Casimir inequalities for the spin-(½, 3/2, ½, ½) Heisenberg chain with bond pattern J, J, J′, J′

Each cell n ∈ ℤ has spins aₙ, bₙ, cₙ and dₙ of lengths ½, 3/2, ½ and ½ (ħ = 1), and

H = Σₙ [4 (aₙ·bₙ + bₙ·cₙ) + 3 (cₙ·dₙ + dₙ·aₙ₊₁)].

Bound the ground-state energy per cell, e, in exact rationals by adding angular momenta.

Bounds and percentage ranges are rounded outwards (lower ends down, upper ends up). The gap and percentages come from the printed bounds.

Averaged over n, let x = ⟨aₙ·bₙ + bₙ·cₙ⟩/2 and y = ⟨cₙ·dₙ + dₙ·aₙ₊₁⟩/2, so that e = 8x + 6y. A block here is two groups of spins, with one coupling inside each and one between them. The pairs in a group of total length A add up to [A(A + 1) − Σs(s + 1)]/2, and groups of lengths A ≥ B have a scalar product in [−B(A + 1), AB]. A block's lowest level, averaged over its images under the lattice's symmetries, is a linear inequality on the means, and a linear program combines these.

Single bonds give x ≥ −5/4 and y ≥ −3/4, so e ≥ −10 − 9/2 = −29/2 = −14.5.

Blocks of three spins:
- c₁·(b₁ + d₁) ≥ −½×(2 + 1), so x + y ≥ −3/2 (the last optimum had −2).
Then e = 2x + 6(x + y) ≥ −5/2 − 9 = −23/2 = −11.5. An optimal point is x = −5/4, y = −1/4. Such blocks of four, five or six gain nothing in x and y alone.

All two-group blocks of up to six among seven consecutive spins (ordered a₁, b₁, c₁, d₁, a₂, …), with 15 unknowns, stay at −23/2.

From above, take products of blocks in which two groups at full length are coupled to their least total spin. The projection theorem gives the moments, and a bond between blocks has their product. Periods of 1 and 2 cells were searched.
- Single spins, repeated every cell: point a₁, c₁ up and b₁, d₁ down. Then x = −3/4 and y = −1/4, so e ≤ −15/2 = −7.5.
- Pairs, repeated every cell: couple b₁ with c₁ to total spin 1, pointing down, so that ⟨b₁·c₁⟩ = −5/4, ⟨bᶻ₁⟩ = −5/4 and ⟨cᶻ₁⟩ = 1/4; point a₁ up and d₁ down. Then x = (−5/8 − 5/4)/2 = −15/16 and y = (−1/8 − 1/4)/2 = −3/16, so e ≤ −69/8 = −8.625.
- Up to five spins, repeated every cell: couple b₁ with a₁ + c₁ (spin 1) to total spin ½, pointing up, so that, for example, ⟨a₁·b₁⟩ = −5/4, ⟨bᶻ₁⟩ = 5/6 and ⟨aᶻ₁⟩ = −1/6; point d₁ up. Then x = −5/4 and y = −1/12, so e ≤ −21/2 = −10.5.

Numerically, locally translation-invariant density matrices on 9 spins certify e ≥ −11.1238 (0.7 s for the best cluster tried), and a matrix-product state of bond dimension 32 certifies e ≤ −11.1217 (0.8 s). The gap between the rational bounds −23/2 and −21/2 is 1.00, about 9.0% of |e| ≈ 11.1217. By the numerical bounds, the rational lower bound's own error is 37 to 38% of that gap.

The matrix-product state has x = −1.1799 and y = −0.2804 (uncertified). Its excess over −23/2 is the sum of each inequality's slack times its multiplier:

inequality | slack | multiplier | product
x ≥ −5/4 | 0.0701 | 2 | 0.1402
x + y ≥ −3/2 | 0.0397 | 6 | 0.2382

These products, from the rounded means, add up to 0.3784.

With coupling J on the y bonds, e = 8x + 2Jy. Other blocks then matter too:
- d₁·(c₁ + a₂) ≥ −½×(1 + 1), so y ≥ −1/2.

J | optimal x, y | e ≥
0 to 4 | −5/4, −1/4 | −10 − (1/2)J
4 to 16 | −1, −1/2 | −8 − J